TM gap above band 2 of a hexagonal photonic crystal of round rods, with plane group p6mm

Light in the plane of an infinite crystal obeys −∇²E = (2πν)² εE, for the field perpendicular to the plane, where ν is 1 over the vacuum wavelength. The cell is spanned by two unit vectors 120° apart. With centres in fractional coordinates, ε = 12 in discs of radius 0.19 centred at (1/3, 2/3) and (2/3, 1/3); and ε = 2 elsewhere. Bound max ν₂(k) and min ν₃(k) over the Brillouin zone.

Bounds, including that on |k|, are rounded outwards (lower ones down, upper ones up). So are the percentages that bound gap/midgap, which come from the printed bounds on ν.

Wave vectors are listed in the reciprocal basis, so exp(2πi G·r) is periodic for integers G = (h, j), and |G|² = (4/3)[h² + hj + j²]. The discs fill f = 2×π×0.19²/(√3/2) ≈ 0.2619 of the cell. So ε has mean 4.619 and Fourier coefficients 10 × f F S, where F = 2J₁(x)/x at x = 2π|G| × radius, and S is the mean of exp(−2πi G·r) over the centres. These are the first few, with each entry calculated from unrounded values:

G | G² | x | F | S | coefficient
(1, 0) | 4/3 | 1.38 | 0.781 | −0.5 | −1.022
(1, 1) | 4 | 2.39 | 0.438 | 1 | 1.147
(2, 0) | 16/3 | 2.76 | 0.307 | −0.5 | −0.403
(2, 1) | 28/3 | 3.65 | 0.042 | −0.5 | −0.054
(3, 0) | 12 | 4.14 | −0.056 | 1 | −0.147
(2, 2) | 16 | 4.78 | −0.123 | 1 | −0.322
(3, 1) | 52/3 | 4.97 | −0.130 | −0.5 | 0.171

Write [g] for a function's matrix in the kept plane waves. Ritz's method, with [ε], gives upper bounds. By Cauchy–Schwarz, multiplication by a positive g is at least the operator that is [1/g]⁻¹ on those waves and 0 on the rest. Apply that to g = c − ε, with a constant c > 12. The omitted waves then decouple and see ε = c. So replacing [ε] by c − [1/g]⁻¹ gives lower bounds, so long as each omitted wave has |k + G|² ≥ cν².

For example, at k = (1/2, 0) keep the two waves with |k + G|² = 1/3, the next having 1. The better standing wave puts 0.2619 + 0.1022 of its square in the discs, so ν₁² ≤ (1/3)/(0.3641×12 + 0.6359×2), or ν₁ ≤ 0.244. For ν = 0.213, c ≈ 22.04, and the replacement's larger eigenvalue is c − 1/(0.3641×0.099602 + 0.6359×0.049900) ≈ 7.333, at most |k|²/ν² ≈ 7.347. So ν₁ ≥ 0.213 there.

Symmetry and time reversal leave 1/12 of the zone, a triangle with corners Γ = (0, 0), M = (1/2, 0) and K = (1/3, 1/3). There |k| ≤ 0.667, so c = (least omitted |G| − 0.667)²/0.56², rounded down, serves up to ν = 0.56. Where a coarse search puts the edges:

waves | next G² | c | ν₂ at Γ | ν₃ at K | time
13 | 16/3 | 8.6 | ≤ 0.378, no lower bound | ≤ 0.404, no lower bound | 2 ms
43 | 52/3 | 38.9 | [0.3670, 0.3705] | [0.3924, 0.3971] | 6 ms
121 | 48 | 125 | [0.36965, 0.37013] | [0.39598, 0.39676] | 22 ms
349 | 388/3 | 365 | [0.369989, 0.370076] | [0.39651, 0.39668] | 0.3 s

With 349 waves, the symmetry points and corners have:

k | vacuum ν² | ν₂ | ν₃
Γ | 0, 4/3 (×6) | [0.369, 0.371] | [0.523, 0.525]
M | 1/3 (×2), 1 (×2) | [0.274, 0.275] | [0.458, 0.459]
K | 4/9 (×3) | [0.267, 0.268] | [0.396, 0.397]

The quadratic form is convex in k. So on a triangle, the top Ritz value in the centre's two lowest states is greatest at a corner, and bounds ν₂ from above. Five triangles give ν₂ ≤ 0.3750:

corners | its ν there
Γ, (1/8, 0), (1/12, 1/12) | 0.3750, 0.3641, 0.3627
(1/12, 1/12), (1/4, 0), (1/6, 1/6) | 0.3641, 0.3457, 0.3376
(1/8, 0), (1/4, 0), (1/12, 1/12) | 0.3640, 0.3457, 0.3629
(1/6, 1/6), M, K | 0.3475, 0.2868, 0.2899
(1/4, 0), M, (1/6, 1/6) | 0.3452, 0.2828, 0.3456

For ν₃, take the lower-bound form, replace it by its tangent in k at the centre, and add a large penalty, of rank two, on its own two lowest states there. The least eigenvalue is then at most ν₃², and concave in k, so it's least at a corner. Five triangles give ν₃ ≥ 0.3771:

corners | its ν there
Γ, M, (1/6, 1/6) | 0.4888, 0.4079, 0.4577
(1/6, 1/6), (1/3, 1/12), (1/4, 1/4) | 0.4598, 0.4465, 0.4136
(1/4, 1/4), (1/3, 1/12), K | 0.4158, 0.4420, 0.3792
(1/3, 1/12), (5/12, 1/6), K | 0.4430, 0.4186, 0.3771
(1/3, 1/12), M, (5/12, 1/6) | 0.4482, 0.4547, 0.4164

Now bisect the worst cell repeatedly, each half keeping its parent's bound if that is better.

triangles | max ν₂ ≤ | min ν₃ ≥ | gap/midgap ≥ | time
1 + 1 | 0.4263 | 0.3429 | not proved | 90 ms
5 + 5 | 0.3750 | 0.3771 | 0.5% | 0.5 s
20 + 20 | 0.3701 | 0.3963 | 6.8% | 2.2 s
20 + 80 | 0.3701 | 0.3965 | 6.8% | 8.0 s

So 0.3701 < ν < 0.3965 has no TM mode. Conversely ν₂ ≥ 0.369989 at Γ and ν₃ ≤ 0.39668 at K, which encloses both edges and limits the ratio to 7.0%. Before rounding, the cutoff's uncertainty in those two levels makes up nearly all of the enclosures' combined width. Those two Ritz states hold 96% and 44% of their electric energy where ε = 12.

TE modes fill this gap: band 2 runs from below 0.357 at M to above 0.525 at Γ.

With 151 waves and other sizes:

radius | max ν₂ | min ν₃
0.16 | [0.394, 0.396] | [0.428, 0.430]
0.18 | [0.376, 0.378] | [0.407, 0.409]
0.2 | [0.363, 0.364] | [0.383, 0.385]
0.22 | [0.353, 0.354] | [0.359, 0.361]

Raising ε anywhere lowers every frequency, so 0.378 < ν < 0.383 stays free of TM modes even if each radius errs independently by up to 0.01.